Which orbitals give the best lower bound from a few operators: the π electrons of the cation [NH2+]=C=O with its C–O bond stretched to 2.70 Å

The cation CH₂NO⁺ (SMILES [NH2+]=C=O), with its C–O bond stretched from 1.12 to 2.70 Å. Bond lengths in Å: N–C 1.25. We keep 4 electrons in 3 localized RHF/cc-pVDZ orbitals, and freeze the other 18. Filled in the mean field: 1 = p(O), 2 = π(N–C). Empty: 3 = π*(N–C).

Let a_p and b_p remove an up and a down electron from orbital p, and E_pq = a_p†a_q + b_p†b_q. Then H = Σ h_pq E_pq + ½ Σ (pq|rs) (E_pq E_rs − δ_qr E_ps) is defined by these rounded integrals, with h_pq = h_qp and (pq|rs) = (qp|rs) = (rs|pq). Any others are set to zero. That can drop small repulsion integrals, apart from their mean field, which we add to h. With that and the rounding, this H is only a model of the active space. Energies are in millihartree.
h11 = −1792, h22 = −1707, h33 = −1318, h12 = −1, h13 = −8, h23 = −34
(11|11) = 801, (11|22) = 145, (11|33) = 177, (22|22) = 565, (22|33) = 486, (33|33) = 548
(23|23) = 129
(11|13) = 18, (11|23) = −24, (22|12) = −2, (22|13) = −6, (22|23) = 82, (33|13) = −7, (33|23) = −37
(12|23) = −2

E₀ is the lowest energy of this finite-basis H for N↑ = 2 up and N↓ = 2 down electrons. Write u_p = a_p†a_p and d_p = b_p†b_p for the occupations. ⟨H⟩ is linear in the moments, the expectation values of normal-ordered products, which make up the reduced density matrices (RDMs). As H is real, we can take the state to be real, so that a product and its adjoint have the same moment. We also average every state over exchanging up and down, so that ⟨d1⟩ = ⟨u1⟩ and so on. Minimizing ⟨H⟩ over all values of the moments that meet a chosen set of necessary conditions is a semidefinite program, and gives a lower bound (the variational 2-RDM method, or bootstrap).

The N-representability conditions that we impose are:
- Sum rules: ⟨(N↑ − 2)X⟩ = ⟨(N↓ − 2)X⟩ = 0, where X is 1, a_p†a_q or b_p†b_q.
- Box bounds: a product of occupations has a moment between 0 and 1, and any other moment is within ±0.5.
- ⟨A†A⟩ ≥ 0 for each single operator A that is a product of one or two creators or annihilators.
- The square O†O has ⟨O†O⟩ ≥ 0 for every real combination O of the operators in a chosen basis, so that their moment matrix ⟨A†B⟩ is positive semidefinite. It has a block for each way of changing N↑ and N↓, up to exchanging them: a†a (with b†b and 1), a†b, aa, ba, a†a†, a†b†, a and a†. Complete blocks give the P (pair), Q (hole pair) and G (particle–hole) conditions. With only two holes, Q alone would already be exact.

This H is small enough to diagonalize, so we do that first. To make a trial state, we take the main kets of the exact lowest state, and optimize and round their amplitudes. This trial state, which we don't normalize, gives an upper bound. In its kets, pq creates the singlet pair a_p†b_q† + a_q†b_p†, and pp creates a_p†b_p†.
ψ = 100|11 22⟩ − 15|11 33⟩ − 3|11 23⟩
Its energy is U ≈ −5071.461, and its correlation energy, counted from its first ket, is 19.5. The orbitals hold 2.00, 1.95 and 0.05 electrons. By the gap we mean U minus the lower bound, and by a gain or loss a rise or fall of the lower bound. We also solve with complete blocks beforehand, and use that bound and E₀ to judge our progress and decide when to stop.

We start with an empty basis. The bound is then −5742.

A complete block is the same condition in any orbitals, but a few operators are not, and nor are the box bounds. We add up to 12 operators in these orbitals, and then start again in atom-centred orbitals that span the same space. To set that budget, we made a first run in each set of orbitals, not shown here. Each could go past 12 operators while its gap was still large, but had to stop once it had 24 or more. They added 9 and 10 respectively. We took the smallest number, but at least 12. At each step we look for single operators or small groups that would rule out the current minimizer, and shortlist them, mainly by cheap estimates that use ψ. We try each candidate by solving again, and keep the one that raises the bound most per operator. Those that we show or work through are picked afterwards: the winner, and a sample that favours large gains and violations. Choices are made before rounding, and ties or very near ties are broken arbitrarily. Gains, losses and computed bounds follow from the rounded gaps, so a very small gain or loss shows as zero. Moments, matrix entries, weights and other diagnostics are each rounded from unrounded values, so they can disagree in the last digits, or show as zero when small. Numbers are computed in floating point unless they are called proved. Proved bounds are rounded outwards, and the windows between them come from the printed numbers, as do percentages. By the minimizer we mean the optimal moments, taken near their analytic centre if they aren't unique.

In tables, O combines the new operators, and perhaps some already in the basis, so that its square has a negative average at the minimizer.

Steps 1 and 2, showing only what we keep:
step | gap | add | O | ⟨O†O⟩ | in ψ | gain
1 | 671 | a2†b2, a2†b3 | a2†b2 − a2†b3 | −1.5 | 0.01 | 318
2 | 353 | a3†b3 | a2†b2 − a3†b3 | −1.0 | <0.01 | 155

The dual solution is a certificate: it writes ⟨H⟩ as the bound plus nonnegative terms, such as weighted squares. A term's slack is its value in ψ, so the slacks add up to the gap and show where the bound, or ψ, falls short. In a tight certificate, an operator's square can therefore have a large weight only if the operator nearly annihilates ψ. A certificate's split into squares isn't unique, so squares that we quote in different places can come from different splits.

Step 3. The gap is 197.5. We try 22 candidates, and show 14.
Terms with most slack, taking at most one from each block: 258(0.5 + ⟨a2†b2†b3a3⟩) has 91; 52(0.5 − ⟨d3a1†a3⟩) has 26; 48(0.5 + ⟨d1a1†a3⟩) has 24.
(a) The minimizer has ⟨a2†b2†b3a3⟩ = −0.5 (−0.15 in ψ; coefficient 258 in ⟨H⟩, counting every term with this moment), ⟨u2⟩ = 1, ⟨u3⟩ = 0 and ⟨u2d3⟩ = 0. For O = a2†b3 − 0.4 a3†b2,
⟨O†O⟩ = [⟨u3⟩ − ⟨u2d3⟩] + 0.16[⟨u2⟩ − ⟨u2d3⟩] + 0.8⟨a2†b2†b3a3⟩ = 0.00 + 0.16 − 0.40 = −0.24, against 0.061 in ψ.
Adding a3†b2 would constrain ⟨a2†b2†b3a3⟩, whose box-bound term has slack 91. It gains 109.5.
(b) The minimizer has ⟨a1†b2†b3a2⟩ = 0.5 (0.00 in ψ; coefficient −8 in ⟨H⟩), ⟨u1d3⟩ = 0 and ⟨u2d2⟩ = 1. For O = a1†b3 + a2†b2,
⟨O†O⟩ = [⟨u3⟩ − ⟨u1d3⟩] + [⟨u2⟩ − ⟨u2d2⟩] − 2⟨a1†b2†b3a2⟩ = 0.00 + 0.00 − 1.00 = −1.00, against less than 0.01 in ψ.
Adding a1†b3 would constrain ⟨d3a1†a3⟩ and ⟨a1†b2†b3a2⟩, whose box-bound terms have slack 26 + 4 = 30. It gains 30.0.
(c) The minimizer has ⟨d1a1†a3⟩ = −0.5 (0.00 in ψ; coefficient 72 in ⟨H⟩), ⟨a1†a3⟩ = 0.25 (0.00 in ψ; coefficient −32 in ⟨H⟩), ⟨u1⟩ = 1 and ⟨u1d1⟩ = 1. For O = a1†b1† + a1†b3†,
⟨O†O⟩ = [1 − 2⟨u1⟩ + ⟨u1d1⟩] + [1 − ⟨u1⟩ − ⟨u3⟩ + ⟨u1d3⟩] + 2[⟨d1a1†a3⟩ − ⟨a1†a3⟩] = 0.00 + 0.00 − 1.50 = −1.50, against 0 in ψ.
Adding a1†b1† and a1†b3† would constrain ⟨d1a1†a3⟩, whose box-bound term has slack 24. They gain 72.0.
Gains from other candidates: a3†a2 and b2†b3 → 92.3; u3 and b1†b3 → 26.0; a1†b1, a1†b2 and a1†b3 → 88.0; a1†b1, a1†b3 and a3†b1 → 78.0; a1†b2 → 8.0; a3†b1 → 22.0; b3a1, b2a2 and b3a3 → 131.3; b2a2 and b3a3 → 101.8; a1†b1†, a1†b3† and a3†b1† → 72.0; a1†b1† and a3†b1† → 72.0; a2†b2† and a3†b3† → 109.2.
We keep a3†b2, which moves an electron from π(N–C) to π*(N–C) and flips its spin. To see why a2†b3 and a3†b2 go together, note that a2†b3|11 33⟩ = −a3†b2|11 22⟩. These kets have amplitudes −15 and 100 in ψ, so they cancel in a2†b3 − 0.15 a3†b2. Its square averages to 0 in ψ, against 0.022 for a2†b3 alone. The new certificate has a3†b2 in the square of a2†b3 − 0.15 a3†b2 − 0.14 a2†b2 − 0.14 a3†b3, with weight 854, and its cross terms with a3†b2 supply all of the coefficient 258 of ⟨a2†b2†b3a3⟩ in ⟨H⟩.

Step 4. The gap is 88.0. We try 22 candidates, and show 10.
(a) The minimizer has ⟨d1a1†a3⟩ = −0.5 (0.00 in ψ; coefficient 72 in ⟨H⟩) and ⟨a1†a3⟩ = 0.25 (0.00 in ψ; coefficient −32 in ⟨H⟩). For A = a1†b1, B = a1†b3 and C = a1†b2,
⟨A†A⟩ = ⟨u1⟩ − ⟨u1d1⟩ = 0
⟨A†B⟩ = ⟨a1†a3⟩ − ⟨d1a1†a3⟩ = 0.75, ⟨B†B⟩ = ⟨u3⟩ − ⟨u1d3⟩ = 0
⟨A†C⟩ = ⟨a1†a2⟩ − ⟨d1a1†a2⟩ = 0.25, ⟨B†C⟩ = ⟨a2†a3⟩ − ⟨d1a2†a3⟩ = 0, ⟨C†C⟩ = ⟨u2⟩ − ⟨u1d2⟩ = 0
So O = A − 0.9B − 0.3C has ⟨O†O⟩ = −1.5, against 0 in ψ.
Adding a1†b1, a1†b2 and a1†b3 would constrain ⟨d3a1†a3⟩, ⟨d1a1†a3⟩, ⟨d2a1†a3⟩, ⟨d2a1†a2⟩ and 3 more, whose box-bound terms have slack 26 + 24 + 24 + 4 + 9 = 87. They gain 88.0, and separately they gain 0.0, 31.2 and 30.0.
(b) The minimizer has ⟨d1a1†a3⟩ = −0.5 (0.00 in ψ; coefficient 72 in ⟨H⟩), ⟨d2a1†a3⟩ = 0.5 (0.00 in ψ; coefficient −24 in ⟨H⟩), ⟨u1⟩ = 1, ⟨u2⟩ = 0.98, ⟨u3⟩ = 0.02, ⟨u1u2⟩ = 0.98 and ⟨u1u3⟩ = 0.02. For O = b1†b3 + 0.7 u1 − 0.7 u2,
⟨O†O⟩ = [⟨u3⟩ − ⟨u1u3⟩] + 0.49⟨u1⟩ + 0.49⟨u2⟩ + 1.4⟨d1a1†a3⟩ − 1.4⟨d2a1†a3⟩ − 0.98⟨u1u2⟩ = 0.00 + 0.49 + 0.48 − 0.70 − 0.70 − 0.96 = −1.39, against 0.01 in ψ.
Adding u1, u2 and b1†b3 would constrain ⟨d1a1†a3⟩ and ⟨d2a1†a3⟩, whose box-bound terms have slack 24 + 24 = 48. They gain 47.9.
(c) The minimizer has ⟨a1†a3⟩ = 0.25 (0.00 in ψ; coefficient −32 in ⟨H⟩), ⟨u1d1⟩ = 1 and ⟨u1d3⟩ = 0.02. For O = a1†b1† + a1†b3†,
⟨O†O⟩ = [1 − 2⟨u1⟩ + ⟨u1d1⟩] + [1 − ⟨u1⟩ − ⟨u3⟩ + ⟨u1d3⟩] + 2[⟨d1a1†a3⟩ − ⟨a1†a3⟩] = 0.00 + 0.00 − 1.50 = −1.50, against 0 in ψ.
Adding a1†b1† and a1†b3† would constrain ⟨d1a1†a3⟩, whose box-bound term has slack 24. They gain 72.0.
Gains from other candidates: a1†b1, a1†b3 and a3†b1 → 79.5; a1†b2 → 31.2; a1†b3 → 30.0; a2†b1 → 24.2; a3†b1 → 21.9; b1a3 and b3a3 → 24.7; a1†b1† and a3†b1† → 72.0.
We keep a1†b1† and a1†b3†. Since a1†b1† puts an electron into the nearly full p(O), it nearly annihilates ψ, and its square averages to about 0 there. The new certificate has a1†b1† in the square of a1†b1† + 0.06 a1†b3†, with weight 772.

Step 5. The gap is 16.02. We try 22 candidates, and show 11.
Slack in each block or other part of the certificate, leaving out any that rounds to zero: box bounds 16.0.
Terms with most slack: 8.0(0.5 − ⟨d2a1†a2⟩) has 4.0; 8.0(0.5 − ⟨a1†b3†b2a2⟩) has 4.0; 8.0(0.5 − ⟨a1†b2†b3a2⟩) has 4.0.
(a) The minimizer has ⟨d3a1†a3⟩ = 0.5 (0.00 in ψ; coefficient −28 in ⟨H⟩), ⟨u1⟩ = 1, ⟨u3⟩ = 0.02, ⟨u1d3⟩ = 0.02, ⟨u3d3⟩ = 0.02 and ⟨a1†a3⟩ = 0.17. For O = a1†b3† − 0.3 a3†b3†,
⟨O†O⟩ = [1 − ⟨u1⟩ − ⟨u3⟩ + ⟨u1d3⟩] + 0.09[1 − 2⟨u3⟩ + ⟨u3d3⟩] − 0.6[⟨d3a1†a3⟩ − ⟨a1†a3⟩] = 0.000 + 0.088 − 0.198 = −0.110, against 0.088 in ψ.
Adding a3†b3† would constrain ⟨d3a1†a3⟩, whose box-bound term has slack 2.0. It gains 0.00.
(b) The minimizer has ⟨a1†b3†b2a2⟩ = 0.5 (0.00 in ψ; coefficient −8 in ⟨H⟩), ⟨u2⟩ = 0.98 and ⟨u2d2⟩ = 0.98. For O = a1†b3† − a2†b2†,
⟨O†O⟩ = [1 − ⟨u1⟩ − ⟨u3⟩ + ⟨u1d3⟩] + [1 − 2⟨u2⟩ + ⟨u2d2⟩] − 2⟨a1†b3†b2a2⟩ = 0.00 + 0.02 − 1.00 = −0.98, against 0.02 in ψ.
Adding a2†b2† would constrain ⟨a1†b3†b2a2⟩, whose box-bound term has slack 4.0. It gains 4.00.
(c) The minimizer has ⟨a1†b2†b3a2⟩ = 0.5 (0.00 in ψ; coefficient −8 in ⟨H⟩). For O = a1†b3 + a2†b2,
⟨O†O⟩ = [⟨u3⟩ − ⟨u1d3⟩] + [⟨u2⟩ − ⟨u2d2⟩] − 2⟨a1†b2†b3a2⟩ = 0.00 + 0.00 − 1.00 = −1.00, against less than 0.01 in ψ.
Adding a1†b3 would constrain ⟨a1†b2†b3a2⟩ and ⟨d3a1†a3⟩, whose box-bound terms have slack 4.0 + 2.0 = 6.0. It gains 6.00.
Gains from other candidates: a1†a2, a2†a1 and b2†b3 → 7.81; a2†a3 and b1†b2 → 4.00; a2†a3 and b2†b1 → 3.81; a1†b2 → 8.00; b3a1, b2a2 and b3a3 → 4.87; a1†b2† → 0.00; a2†b1† and a3†b2† → 4.00; a2†b3† → 0.00.
We keep a1†b2, which moves an electron from π(N–C) to p(O) and flips its spin. Since a1†b2 puts an electron into the nearly full p(O), it nearly annihilates ψ, and its square averages to about 0 there. The new certificate has a1†b2 in the square of a1†b2 + 0.08 a2†b2 + 0.07 a2†b3 + …, with weight 55, and its cross terms with a1†b2 supply all of the coefficient −8 of ⟨a1†b3†b2a2⟩ in ⟨H⟩.

Step 6. The gap is 8.02. We try 22 candidates, and show 7.
Terms with most slack: 8.0(0.5 − ⟨a1†b2†b3a2⟩) has 4.0; 2.5(0.5 − ⟨d3a1†a3⟩) has 1.2.
(a) The minimizer has ⟨a1†b2†b3a2⟩ = 0.5 (0.00 in ψ; coefficient −8 in ⟨H⟩), ⟨u2⟩ = 0.98, ⟨u3⟩ = 0.02, ⟨u1d3⟩ = 0.02 and ⟨u2d2⟩ = 0.98. For O = a1†b3 + a2†b2,
⟨O†O⟩ = [⟨u3⟩ − ⟨u1d3⟩] + [⟨u2⟩ − ⟨u2d2⟩] − 2⟨a1†b2†b3a2⟩ = 0.00 + 0.00 − 1.00 = −1.00, against less than 0.01 in ψ.
Adding a1†b3 would constrain ⟨a1†b2†b3a2⟩, ⟨d3a1†a3⟩ and ⟨d3a1†a2⟩, whose box-bound terms have slack 4.0 + 1.2 + 0.5 = 5.7. It gains 7.00.
(b) The minimizer has ⟨u1u2⟩ = 0.98 and ⟨u2u3⟩ = 0. For O = a1†a2 − 0.4 b3†b2,
⟨O†O⟩ = [⟨u2⟩ − ⟨u1u2⟩] + 0.16[⟨u2⟩ − ⟨u2u3⟩] − 0.8⟨a1†b2†b3a2⟩ = 0.00 + 0.16 − 0.40 = −0.24, against 0.16 in ψ.
Adding a1†a2 and b3†b2 would constrain ⟨a1†b2†b3a2⟩, whose box-bound term has slack 4.0. They gain 3.96.
Gains from other candidates: a2†a3 and b2†b1 → 3.81; a2†b1 → 4.00; b3a1 and b3a3 → 1.91; b1a2 and b2a3 → 3.72; a2†b1† and a3†b2† → 4.00.
We keep a1†b3, which moves an electron from π*(N–C) to p(O) and flips its spin. The new certificate has a1†b3 in the square of a1†b2 + 0.3 a1†b3 + 0.02 a2†b2 + …, with weight 678, and its cross terms with a1†b3 supply all of the coefficient −8 of ⟨a1†b2†b3a2⟩ in ⟨H⟩.

Step 7. The gap is 1.019. We try 22 candidates, and show 10.
Slack by part: box bounds 1.00, a†b 0.02.
Terms with most slack: 2.0(0.5 − ⟨d1a1†a2⟩) has 1.00.
add | O | ⟨O†O⟩ | in ψ | gain
u1, b2†b1 | b2†b1 − 0.4 u1 | −0.22 | 0.18 | 0.692
a2†a1, d1 | a2†a1 − 0.4 d1 | −0.22 | 0.18 | 0.692
a1†b1 | a1†b1 + a1†b2 | −0.50 | 0 | 0.999
a1†b1, a2†b1 | a1†b1 + a2†b1 | −1.0 | 0.02 | 1.000
a2†b1 | a2†b1 − a2†b2 | −0.48 | 0.024 | 1.000
a3a1, a3a2 | a3a1 − a3a2 | −0.48 | 0.023 | 0.999
a1†b2† | a1†b1† − a1†b2† | −0.50 | 0 | 0.999
a1†b2†, a2†b1†, a2†b2† | a2†b2† + 0.7 a1†b2† + 0.7 a2†b1† | −0.68 | 0.022 | 0.999
a2†b1† | a1†b1† − a2†b1† | −0.50 | 0 | 0.999
a2†b3† | a1†b3† + a2†b3† | −0.50 | 0.001 | 0.999
We keep a2†b1, which moves an electron from p(O) to π(N–C) and flips its spin.

With 9 operators added, the bound is −5071.480 and the gap is 0.019. We stop here, because little is left to gain in this way.

For a proof in whole numbers, we take the conditions that we chose, and leave out operators or split blocks wherever that loses little. We then search for whole numbers near their sum-of-squares certificate for 20⟨H⟩, by lattice reduction and simulated annealing. Each Gram matrix Z below is given by its lower triangle. It is positive semidefinite, since in Gaussian elimination every pivot is positive, and so Σ Z_AB ⟨A†B⟩ ≥ 0.

a2†b3: 18158
a2†b2: −3636 9781
a3†b3: 1124 −2580 5947
a1†b2: 80 120 199 5564
a1†b3: 0 80 0 729 2123
a3†b2: −2580 125 125 0 0 390
a2†b1: −40 −40 −199 0 0 0 12
Pivots: 18158, 9053, 5265, 5552, 2027, 0.11, 0.90

a1†b1†: 26247
a1†b3†: 1000 2001
Pivots: 26247, 1963

Sum rules: (N↑ − 2)(−35843 − 210 u1 − 320 a1†a3 + 6010 u2 − 1920 a2†a3 + 7290 u3 − 9705 d1 − 560 b1†b3 + 21081 d2 − 462 b2†b3 + 16907 d3)
Subtract the averages of all these from 20⟨H⟩. For example, these coefficients of 20⟨H⟩ split as follows:
⟨a2†a3⟩: −2720 = −5564 (a†b) + 2844 (sum rules)
⟨u1a2†a3⟩: −1920 = −1920 (sum rules)
⟨d1a2†a3⟩: −1920 = −1458 (a†b) − 462 (sum rules)
⟨d2a2†a3⟩: 6560 = 7022 (a†b) − 462 (sum rules)
⟨a2†b3†b2a3⟩: 5160 = 5160 (a†b)
⟨a2†b2†b3a3⟩: 5160 = 5160 (a†b)
⟨d3a2†a3⟩: −2960 = −2498 (a†b) − 462 (sum rules)
The remainder is −99934 − 974⟨u1⟩ − 522⟨u1d1⟩ + 980⟨u2u3⟩, which by the box bounds is at least −101430.
So E₀ ≥ −101430/20. The computed bound was −5071.480, so this shorter proof gives up 0.020.

With the trial state, we have proved −5071.500 ≤ E₀ ≤ −5071.461, a window of 0.039, or 0.20% of ψ's correlation energy. Our earlier diagonalization gave E₀ ≈ −5071.481, so the lower bound is off by 0.019 and the upper by 0.020.

Now take atom-centred orbitals. In terms of the first set of orbitals χ, they are:
1 = p(N) ≈ 0.85χ2 + 0.52χ3
2 = p(C) ≈ 0.52χ2 − 0.85χ3
3 = p(O) ≈ χ1
The integrals are rounded afresh, so E₀ may change a little:
h11 = −1631, h22 = −1393, h33 = −1792, h12 = −158, h13 = 1, h23 = −5
(11|11) = 723, (11|22) = 363, (11|33) = 133, (22|22) = 635, (22|33) = 189, (33|33) = 802
(12|12) = 7
(11|12) = −9, (22|12) = −3, (22|23) = −2, (33|12) = −3, (33|13) = 2, (33|23) = −3

As before, we first diagonalize H, solve with complete blocks, and make a trial state:
ψ = 100|11 33⟩ + 81|12 33⟩ + 30|22 33⟩ + 3|11 23⟩ − 2|13 22⟩
Its energy is U ≈ −5067.236, and its correlation energy, counted from the determinant of its most occupied natural orbitals, is 21. The orbitals hold 1.38, 0.62 and 2.00 electrons.

With the same starting basis, the bound is −5185.0.

Step 1. The gap is 117.8. We try 22 candidates, and show 9.
(a) The minimizer has ⟨a1†b1†b2a2⟩ = −0.5 (0.12 in ψ; coefficient 14 in ⟨H⟩), ⟨u1d1⟩ = 0 (0.42 in ψ), ⟨u2⟩ = 0.5 (0.31 in ψ), ⟨u1⟩ = 0.5 and ⟨u2d2⟩ = 0. For O = a1†b1† + a2†b2†,
⟨O†O⟩ = [1 − 2⟨u1⟩ + ⟨u1d1⟩] + [1 − 2⟨u2⟩ + ⟨u2d2⟩] + 2⟨a1†b1†b2a2⟩ = 0.00 + 0.00 − 1.00 = −1.00, against 0.70 in ψ.
Adding a1†b1† and a2†b2† would constrain ⟨a1†b1†b2a2⟩, whose box-bound term has slack 9. They gain 7.0.
(b) The minimizer has ⟨a1†b2†b1a2⟩ = −0.5 (0.27 in ψ; coefficient 14 in ⟨H⟩), ⟨u1u2⟩ = 0, ⟨a1†a2⟩ = 0.5 and ⟨d1a1†a2⟩ = 0.5. For O = u1 − a1†a2 − b1†b2,
⟨O†O⟩ = ⟨u1⟩ + 2[⟨u2⟩ − ⟨u1u2⟩] − 2⟨a1†a2⟩ − 2⟨d1a1†a2⟩ + 2⟨a1†b2†b1a2⟩ = 0.50 + 1.00 − 1.00 − 1.00 − 1.00 = −1.50, against 0.31 in ψ.
Adding u1, a1†a2 and b1†b2 would constrain ⟨a1†a2⟩, ⟨a1†b2†b1a2⟩ and ⟨d1a1†a2⟩, whose box-bound terms have slack 21 + 11 + 4 = 36. They gain 14.0.
(c) The minimizer has ⟨u1d2⟩ = 0.5 (0.27 in ψ). For O = a2†b1 − 0.8 a1†b2 + 0.4 a1†b1,
⟨O†O⟩ = [⟨u1⟩ − ⟨u1d2⟩] + 0.64[⟨u2⟩ − ⟨u1d2⟩] + 0.16[⟨u1⟩ − ⟨u1d1⟩] + 1.6⟨a1†b1†b2a2⟩ − 0.8⟨d1a1†a2⟩ − 0.64[⟨a1†a2⟩ − ⟨d1a1†a2⟩] = 0.00 + 0.00 + 0.08 − 0.80 − 0.40 + 0.00 = −1.12, against 0.35 in ψ.
Adding a1†b1, a1†b2 and a2†b1 would constrain ⟨a1†a2⟩, ⟨a1†b1†b2a2⟩ and ⟨d1a1†a2⟩, whose box-bound terms have slack 21 + 9 + 4 = 34. They gain 81.3.
Gains from other candidates: b2†b1 and b3†b1 → 13.7; b3†b2 and d3 → 13.4; a1†b2 and a2†b1 → 7.0; a2a1 and a3a1 → 13.7; b1a1 and b2a2 → 7.0; a2† and a3† → 13.7.
We keep a1†b1, a1†b2 and a2†b1. The operator a2†b1 + 1.5 a1†b1 puts an electron into the bonding combination of p(C) and p(N), φ2 + 1.5φ1 (where φ_p is orbital p), which already holds 0.98 up electrons. So its square averages to only 0.019 in ψ, against 0.42 for a2†b1 alone. The new certificate has a2†b1 in the square of a1†b1 + 0.81 a2†b1 − 0.02 a1†b2, with weight 425, and its cross terms with a2†b1 supply all of the coefficient 14 of ⟨a1†b1†b2a2⟩ in ⟨H⟩.

Step 2. The gap is 36.5. We try 22 candidates, and show 11.
Terms with most slack: 14(0.5 + ⟨a1†b2†b1a2⟩) has 11; 12(0.5 − ⟨d3a2†a3⟩) has 6; 10(0.5 − ⟨a2†a3⟩) has 5.
(a) The minimizer has ⟨a2†a3⟩ = 0.5 (0.02 in ψ; coefficient −20 in ⟨H⟩), ⟨u2⟩ = 0.31, ⟨u3⟩ = 1, ⟨u1d2⟩ = 0.28, ⟨u1d3⟩ = 0.69 and ⟨d1a2†a3⟩ = 0. For O = a1†b2 − 0.8 a1†b3,
⟨O†O⟩ = [⟨u2⟩ − ⟨u1d2⟩] + 0.64[⟨u3⟩ − ⟨u1d3⟩] − 1.6[⟨a2†a3⟩ − ⟨d1a2†a3⟩] = 0.03 + 0.20 − 0.80 = −0.57, against 0.23 in ψ.
Adding a1†b3 would constrain ⟨a2†a3⟩ and ⟨a1†a3⟩, whose box-bound terms have slack 4.8 + 1.0 = 5.8. It gains 4.0.
(b) The minimizer has ⟨u1⟩ = 0.69. For O = a3†b1† + 0.8 a2†b1†,
⟨O†O⟩ = [1 − ⟨u1⟩ − ⟨u3⟩ + ⟨u1d3⟩] + 0.64[1 − ⟨u1⟩ − ⟨u2⟩ + ⟨u1d2⟩] + 1.6[⟨d1a2†a3⟩ − ⟨a2†a3⟩] = 0.00 + 0.18 − 0.80 = −0.62, against 0.16 in ψ.
Adding a2†b1† and a3†b1† would constrain ⟨a2†a3⟩, whose box-bound term has slack 4.8. They gain 3.8.
(c) The minimizer has ⟨a1†b2†b1a2⟩ = −0.5 (0.27 in ψ; coefficient 14 in ⟨H⟩), ⟨u1d1⟩ = 0.41, ⟨u2d2⟩ = 0.04, ⟨a1†a2⟩ = 0.44, ⟨d1a1†a2⟩ = 0.34 and ⟨d2a1†a2⟩ = 0.27. For O = a2†b2 − 0.9 a1†b1 + 0.8 a1†b2,
⟨O†O⟩ = [⟨u2⟩ − ⟨u2d2⟩] + 0.81[⟨u1⟩ − ⟨u1d1⟩] + 0.64[⟨u2⟩ − ⟨u1d2⟩] + 1.8⟨a1†b2†b1a2⟩ − 1.6⟨d2a1†a2⟩ − 1.44[⟨a1†a2⟩ − ⟨d1a1†a2⟩] = 0.27 + 0.23 + 0.02 − 0.90 − 0.43 − 0.14 = −0.95, against 0.70 in ψ.
Adding a2†b2 would constrain ⟨a1†b2†b1a2⟩, whose box-bound term has slack 10.8. It gains 10.9.
Gains from other candidates: a2†a1 and a3†a1 → 8.7; u2 and b3†b2 → 3.7; u3, b3†b1 and b3†b2 → 7.9; a1†b3, a2†b2 and a3†b3 → 18.8; a2†b3 → 0.0; a3†b2 → 0.0; a2a1 and a3a1 → 8.7; a1† and a3† → 1.9.
We keep a2†b2, which flips the spin in p(C). The operator a2†b2 − 0.7 a2†b1 takes an electron from the antibonding combination of p(C) and p(N), φ2 − 0.7φ1, which holds only 0.02 down electrons. So its square averages to only 0.0056 in ψ, against 0.27 for a2†b2 alone. The new certificate has a2†b2 in the square of a2†b2 + 0.64 a1†b2 − 0.64 a2†b1 + …, with weight 357, and its cross terms with a2†b2 supply −454 of the coefficient −632 of ⟨a1†a2⟩ in ⟨H⟩.

Step 3. The gap is 25.64. We try 22 candidates, and show 12.
(a) The minimizer has ⟨a2†a3⟩ = 0.5 (0.02 in ψ; coefficient −20 in ⟨H⟩), ⟨u2⟩ = 0.31, ⟨u3⟩ = 1, ⟨u1d2⟩ = 0.27, ⟨u1d3⟩ = 0.69 and ⟨d1a2†a3⟩ = 0. For O = a1†b2 − 0.8 a1†b3,
⟨O†O⟩ = [⟨u2⟩ − ⟨u1d2⟩] + 0.64[⟨u3⟩ − ⟨u1d3⟩] − 1.6[⟨a2†a3⟩ − ⟨d1a2†a3⟩] = 0.04 + 0.20 − 0.80 = −0.56, against 0.23 in ψ.
Adding a1†b3 would constrain ⟨a2†a3⟩ and ⟨a1†a3⟩, whose box-bound terms have slack 4.8 + 1.0 = 5.8. It gains 3.99.
(b) The minimizer has ⟨u1a2†a3⟩ = 0.5 (0.02 in ψ; coefficient 0 in ⟨H⟩), ⟨u1⟩ = 0.69, ⟨u1u2⟩ = 0 and ⟨u1u3⟩ = 0.69. For O = a3†a1 + 0.5 a2†a1,
⟨O†O⟩ = [⟨u1⟩ − ⟨u1u3⟩] + 0.25[⟨u1⟩ − ⟨u1u2⟩] − ⟨u1a2†a3⟩ = 0.00 + 0.17 − 0.50 = −0.33, against 0.15 in ψ.
Adding a2†a1 and a3†a1 would constrain ⟨u1a2†a3⟩, whose box-bound term has slack 4.8. They gain 13.42.
(c) The minimizer has ⟨u2u3⟩ = 0.31. For O = b3†b2 − 0.5 d1,
⟨O†O⟩ = [⟨u2⟩ − ⟨u2u3⟩] + 0.25⟨u1⟩ − ⟨u1a2†a3⟩ = 0.00 + 0.17 − 0.50 = −0.33, against 0.15 in ψ.
Adding d1 and b3†b2 would constrain ⟨u1a2†a3⟩, whose box-bound term has slack 4.8. They gain 13.42.
Gains from other candidates: u1 and a3†a2 → 13.42; a1†a2 and a3†a2 → 2.00; u2 and b3†b2 → 3.99; a3†a2 and u3 → 13.17; a3†a2 and d2 → 3.99; a3†b2 → 3.99; a2a1 and a3a1 → 13.42; a2†b1† and a3†b1† → 3.99; a2† and a3† → 13.42.
We keep a2†a1 and a3†a1. Note that a3†a1|11 23⟩ = −a2†a1|11 33⟩. These kets have amplitudes 3 and 100 in ψ, so they cancel in a3†a1 + 0.03 a2†a1. Its square averages to 0.0000080 in ψ, against 0.00054 for a3†a1 alone. The new certificate has a2†a1 in the square of a3†a1 + 0.05 a2†a1, with weight 388.

Step 4. The gap is 12.22. We try 24 candidates, and show 7.
Slack by part: box bounds 11.9, a†a 0.1, a†b 0.2.
Terms with most slack: 8.0(0.5 + ⟨d1a2†a3⟩) has 4.1; 8.0(0.5 + ⟨d3a1†a3⟩) has 3.9; 4.0(0.5 − ⟨d3a2†a3⟩) has 1.9.
The off-diagonal moments that lower the minimizer's energy most, relative to ψ, are ⟨d3a2†a3⟩ = 0.5 (0.02 in ψ; coefficient −12 in ⟨H⟩), ⟨d3a1†a3⟩ = −0.5 (−0.01 in ψ; coefficient 8 in ⟨H⟩), ⟨a1†a3⟩ = −0.5 (−0.01 in ψ; coefficient 4 in ⟨H⟩) and ⟨d2a2†a3⟩ = 0.06 (0.01 in ψ; coefficient −8 in ⟨H⟩).
add | O | ⟨O†O⟩ | in ψ | gain
d2 | a3†a1 + 0.6 d2 | −0.19 | 0.11 | 0.00
d3 | a3†a1 + 0.4 d3 | −0.24 | 0.15 | 3.80
a1†b3 | a1†b2 − 0.8 a1†b3 | −0.62 | 0.23 | 4.22
a3†b1 | a3†b1 − 0.7 a2†b1 | −0.49 | 0.22 | 3.89
b1a3, b2a3, b3a3 | b2a3 − 0.7 b1a3 − 0.7 b3a3 | −0.67 | 0.49 | 4.18
a2†b1†, a3†b1† | a3†b1† + 0.8 a2†b1† | −0.68 | 0.16 | 4.14
a3†b2†, a3†b3† | a3†b2† − a3†b3† | −0.94 | <0.001 | 2.12
We keep a1†b3, which moves an electron from p(O) to p(N) and flips its spin. The new certificate has a1†b3 in the square of a1†b2 − 0.37 a1†b1 − 0.007 a1†b3, with weight 585, and its cross terms with a1†b3 supply −8.0 of the coefficient −20 of ⟨a2†a3⟩ in ⟨H⟩.

Steps 5 to 7, showing only what we keep:
step | gap | add | O | ⟨O†O⟩ | in ψ | gain
5 | 8.00 | a3†b3 | a3†b3 − 0.7 a1†b3 | −0.55 | 0.13 | 3.86
6 | 4.14 | a3†b2 | a3†b2 + a3†b3 | −0.94 | 0.001 | 3.41
7 | 0.727 | a3†b1 | a3†b1 + 0.7 a1†b2 − 0.6 a1†b1 | −0.26 | 0.025 | 0.714

With 10 operators added, the bound is −5067.249 and the gap is 0.013. We stop here, because little is left to gain in this way.

For a proof in whole numbers, we take the conditions that we chose, and leave out operators or split blocks wherever that loses little. We then search for whole numbers near their sum-of-squares certificate for 10⟨H⟩, by lattice reduction and simulated annealing. Each Gram matrix Z below is given by its lower triangle. It is positive semidefinite, since in Gaussian elimination every pivot is positive, and so Σ Z_AB ⟨A†B⟩ ≥ 0.

a1†b2: 8898
a3†b1: 24 5960
a1†b1: −2561 −48 4316
a2†b1: −70 160 2808 2783
a2†b2: 779 −13 −70 −652 1045
a3†b2: 0 127 0 0 21 694
a3†b3: 0 −28 0 0 0 41 344
a1†b3: −179 0 48 −24 13 0 −12 5
Pivots: 8898, 5960, 3579, 605, 0.74, 339, 341, 0.09

Single squares, with |O|² = O†O: 11335|a3†b3†|²
Sum rules: (N↑ − 2)(−19644 + 2943 u1 − 120 a1†a2 + 4063 u2 − 283 u3 + 11546 d1 + 134 b1†b2 + 7395 d2 − 38 b2†b3 − 2921 d3)
Subtract the averages of all these from 10⟨H⟩. For example, these coefficients of 10⟨H⟩ split as follows:
⟨a1†a2⟩: −6320 = −6172 (a†b) − 148 (sum rules)
⟨a2†a3⟩: −200 = −276 (a†b) + 76 (sum rules)
⟨d1a1†a2⟩: −360 = −494 (a†b) + 134 (sum rules)
⟨u3a1†a2⟩: −120 = −120 (sum rules)
⟨a1†b2†b1a2⟩: 140 = 140 (a†b)
⟨a1†b1†b2a2⟩: 140 = 140 (a†b)
⟨d2a1†a2⟩: −120 = −254 (a†b) + 134 (sum rules)
⟨d3a1†a2⟩: −120 = −254 (a†b) + 134 (sum rules)
⟨d3a1†a3⟩: 80 = 80 (a†b)
⟨d3a2†a3⟩: −120 = −82 (a†b) − 38 (sum rules)
The remainder is −50623 + 114⟨u1u2⟩ − 50⟨u3d3⟩, which by the box bounds is at least −50673.
So E₀ ≥ −50673/10. The computed bound was −5067.249, so this shorter proof gives up 0.051.

With the trial state, we have proved −5067.300 ≤ E₀ ≤ −5067.235, a window of 0.065, or 0.31% of ψ's correlation energy. Our earlier diagonalization gave E₀ ≈ −5067.246, so the lower bound is off by 0.054 and the upper by 0.011.

Each set of orbitals has its own trial state, and complete blocks would leave them gaps of 0.019 and 0.011. So to compare them, we give how far each gap is above that:
operators added, at most | localized orbitals | atom-centred orbitals
0 | 671 | 117.8
2 | 353 | 117.8
4 | 88.0 | 25.63
6 | 16.00 | 12.21
8 | 1.000 | 4.13
10 | 0.000 | 0.002
The search in localized orbitals stopped at 9 operators, so its column can't improve beyond that.